3 spin-polarized fermions with linear attraction and Coulomb repulsion in 3D

In the 3D continuum (ħ = 1), 3 spin-polarized fermions have H = Σ pᵢ²/2 + Σ (1/rᵢⱼ + rᵢⱼ), with 3 pairs. Bound the lowest energy E at zero total momentum.

Final and intermediate bounds are rounded outwards (lower ones down, upper ones up), with their coefficients rounded in the safe direction. Gaps come from the printed numbers.

1. Hall and Post's identity. At zero total momentum Σ pᵢ² = Σ (pᵢ − pⱼ)²/3, so H is 2/3 of a sum over pairs of h = −∇² + 3/(2r) + 3r/2. All 3 pairs are odd in r.

2. A Coulomb envelope. Positive powers of r are convex in 1/r, so they lie above their tangents, and −∇² − g/r ≥ −g²/(2ℓ + 2)² at angular momentum ℓ.
Touching at r = 1.94, h ≥ −∇² + 5.82 − 4.1454/r ≥ 5.82 − 4.1454²/16 ≥ 4.7459 for odd pairs.
So E ≥ 2·4.7459 ≥ 9.491.

3. Local energies. If φu > 0 and Q = r(h − ε)(φu)/φ ≥ 0, then h ≥ ε at that angular momentum, by Barta's inequality. The polynomial u is the series solution of Q = 0, cut off and rounded down.
Odd pairs are lowest at ℓ = 1.
ε = 4.9, φ = r·exp(−1.4r): Q = −ru″ − (4 − 2.8r)u′ + (7.1 − 6.86r + 1.5r²)u.
Then u = 1 + 1.775r gives Q ≥ 10.712r − 10.677r² + 2.6625r³ ≥ 0, as 10.677² ≤ 4·10.712·2.6625.
ε = 5.09, φ = r·exp(−2.1r): Q = −ru″ − (4 − 4.2r)u′ + (9.9 − 9.5r + 1.5r²)u.
Then u = 1 + 2.475r + 2.539r² + 1.358r³ gives Q ≥ 0.0075r + 0.0072r² + 10.147r³ − 9.0925r⁴ + 2.037r⁵ ≥ 0, as 9.0925² ≤ 4·10.147·2.037.
ε = 5.19, φ = r·exp(−2.8r): Q = −ru″ − (4 − 5.6r)u′ + (12.7 − 13.03r + 1.5r²)u.
Then u = 1 + 3.17r + 4.49r² + 3.75r³ + 2.03r⁴ + 0.728r⁵ + 0.163r⁶ gives Q ≥ 0.02 + 0.081r + 0.0059r² + 0.0353r³ + 0.0055r⁴ + 0.0017r⁵ + 1.106r⁶ − 1.032r⁷ + 0.2445r⁸ ≥ 0, as 1.032² ≤ 4·1.106·0.2445.
The first polynomial gives E ≥ 2·4.9 = 9.8, and the last E ≥ 2·5.19 = 10.38.

4. A trial state. Fill the unit oscillator's orbitals, labelled by Cartesian quanta: (0,0,0) (1,0,0) (0,1,0) for all spins parallel. The pair distribution follows from the form factors ⟨a|e^(ik·r)|b⟩, quoted without e^(−x/2), where x = k²/2. Each mode contributes the Laguerre polynomial Lₙ(y) on the diagonal, and the squared modulus (m!/n!)y^(n−m)[Lₘ^(n−m)(y)]² between m < n quanta, with y half the square of that component of k. The squared form factors between different orbitals average to x/3 for (0,0,0)(1,0,0), (0,0,0)(0,1,0); x²/15 for (1,0,0)(0,1,0).
Averaged over directions, the square of the diagonal form factors' sum is 9 − 4x + 8x²/15.
Exchange removes the sum of all squared moduli, 3 + 8x²/15.
Halving the rest, Σ⟨e^(ik·rᵢⱼ)⟩ = (3 − 2x)e^(−x). By Fourier transformation, xʲe^(−x) adds to ⟨rˢ⟩ the Gaussian's value times (−s/2)(1 − s/2)…(j − 1 − s/2).
In Σ⟨1/rᵢⱼ⟩ the powers of x count as 1, 1/2 times √(2/π), which gives (3 − 1)·√(2/π) ≤ 1.5958.
In Σ⟨rᵢⱼ⟩ the powers of x count as 1, −1/2 times 2√(2/π), which gives (3 + 1)·2√(2/π) ≤ 6.3831.
No particle can lose a quantum, so the centre of mass is in its ground state, and the relative motion has the oscillator energy 2 + 3 = 5, half of it kinetic.

5. The upper bound. Stretching that state by t gives ⟨H⟩ ≤ 5/(2t²) + 1.5958/t + 6.3831t. At t = 1.01, E ≤ 10.478.

Result: 10.38 ≤ E ≤ 10.478. Relative to the trial state's kinetic energy, (5/2)/1.01² ≈ 2.45, the gaps are 40.3% (Coulomb envelope), 27.7% (first polynomial) and 4.0% (last polynomial). The pair's numerical solution, which guided each ε, would give 10.475 (uncertified).

Second case. 3 spin-polarized fermions have H = Σ pᵢ²/2 + Σ (2/rᵢⱼ + rᵢⱼ), with 3 pairs.

1. Hall and Post's identity. At zero total momentum Σ pᵢ² = Σ (pᵢ − pⱼ)²/3, so H is 2/3 of a sum over pairs of h = −∇² + 3/r + 3r/2. All 3 pairs are odd in r.

2. A Coulomb envelope.
Touching at r = 2.1, h ≥ −∇² + 6.3 − 3.615/r ≥ 6.3 − 3.615²/16 ≥ 5.4832 for odd pairs.
So E ≥ 2·5.4832 ≥ 10.966.

3. Local energies.
Odd pairs are lowest at ℓ = 1.
ε = 5.6, φ = r·exp(−1.2r): Q = −ru″ − (4 − 2.4r)u′ + (7.8 − 7.04r + 1.5r²)u.
Then u = 1 + 1.95r gives Q ≥ 12.85r − 12.23r² + 2.925r³ ≥ 0, as 12.23² ≤ 4·12.85·2.925.
ε = 5.80, φ = r·exp(−2r): Q = −ru″ − (4 − 4r)u′ + (11 − 9.8r + 1.5r²)u.
Then u = 1 + 2.75r + 3.14r² + 1.90r³ gives Q ≥ 0.05r + 0.01r² + 17.05r³ − 13.91r⁴ + 2.85r⁵ ≥ 0, as 13.91² ≤ 4·17.05·2.85.
ε = 5.94, φ = r·exp(−2.7r): Q = −ru″ − (4 − 5.4r)u′ + (13.8 − 13.23r + 1.5r²)u.
Then u = 1 + 3.45r + 5.301r² + 4.792r³ + 2.814r⁴ + 1.104r⁵ + 0.2778r⁶ gives Q ≥ 0.0051r² + 0.01077r³ + 0.00894r⁴ + 0.00078r⁵ + 2.4494r⁶ − 2.0193r⁷ + 0.4167r⁸ ≥ 0, as 2.0193² ≤ 4·2.4494·0.4167.
The first polynomial gives E ≥ 2·5.6 = 11.2, and the last E ≥ 2·5.94 = 11.88.

4. A trial state. As in the last case.

5. The upper bound. Stretching that state by t gives ⟨H⟩ ≤ 5/(2t²) + 3.1916/t + 6.3831t. At t = 1.1, E ≤ 11.989.

Result: 11.88 ≤ E ≤ 11.989. Relative to the trial state's kinetic energy, (5/2)/1.1² ≈ 2.07, the gaps are 49.4% (Coulomb envelope), 38.1% (first polynomial) and 5.3% (last polynomial). The pair's numerical solution would give 11.979 (uncertified).

Third case. 3 spin-polarized fermions have H = Σ pᵢ²/2 + Σ (4/rᵢⱼ + rᵢⱼ), with 3 pairs.

1. Hall and Post's identity. At zero total momentum Σ pᵢ² = Σ (pᵢ − pⱼ)²/3, so H is 2/3 of a sum over pairs of h = −∇² + 6/r + 3r/2. All 3 pairs are odd in r.

2. A Coulomb envelope.
Touching at r = 2.48, h ≥ −∇² + 7.44 − 3.2256/r ≥ 7.44 − 3.2256²/16 ≥ 6.78971 for odd pairs.
So E ≥ 2·6.78971 ≥ 13.5794.

3. Local energies.
Odd pairs are lowest at ℓ = 1.
ε = 6.9, φ = r·exp(−1.1r): Q = −ru″ − (4 − 2.2r)u′ + (10.4 − 8.11r + 1.5r²)u.
Then u = 1 + 2.6r gives Q ≥ 24.65r − 19.59r² + 3.9r³ ≥ 0, as 19.59² ≤ 4·24.65·3.9.
ε = 7.03, φ = r·exp(−1.8r): Q = −ru″ − (4 − 3.6r)u′ + (13.2 − 10.27r + 1.5r²)u.
Then u = 1 + 3.3r + 4.5r² + 3.3r³ gives Q ≥ 0.17r + 0.009r² + 37.9r³ − 27.2r⁴ + 4.95r⁵ ≥ 0, as 27.2² ≤ 4·37.9·4.95.
ε = 7.15, φ = r·exp(−2r): Q = −ru″ − (4 − 4r)u′ + (14 − 11.15r + 1.5r²)u.
Then u = 1 + 3.5r + 5.185r² + 4.252r³ + 2.071r⁴ gives Q ≥ 0.009r² + 0.00125r³ + 22.497r⁴ − 16.714r⁵ + 3.1065r⁶ ≥ 0, as 16.714² ≤ 4·22.497·3.1065.
ε = 7.22, φ = r·exp(−2.5r): Q = −ru″ − (4 − 5r)u′ + (16 − 13.47r + 1.5r²)u.
Then u = 1 + 4r + 7.05r² + 7.27r³ + 4.87r⁴ + 2.19r⁵ + 0.649r⁶ gives Q ≥ 0.03r + 0.06r² + 0.0465r³ + 0.3681r⁴ + 0.0501r⁵ + 7.659r⁶ − 5.458r⁷ + 0.9735r⁸ ≥ 0, as 5.458² ≤ 4·7.659·0.9735.
The first polynomial gives E ≥ 2·6.9 = 13.8, and the last E ≥ 2·7.22 = 14.44.

4. A trial state. As in the last case.

5. The upper bound. Stretching that state by t gives ⟨H⟩ ≤ 5/(2t²) + 6.3832/t + 6.3831t. At t = 1.27, E ≤ 14.6827.

Result: 14.44 ≤ E ≤ 14.6827. Relative to the trial state's kinetic energy, (5/2)/1.27² ≈ 1.55, the gaps are 71.2% (Coulomb envelope), 56.9% (first polynomial) and 15.7% (last polynomial). The pair's numerical solution would give 14.6151 (uncertified).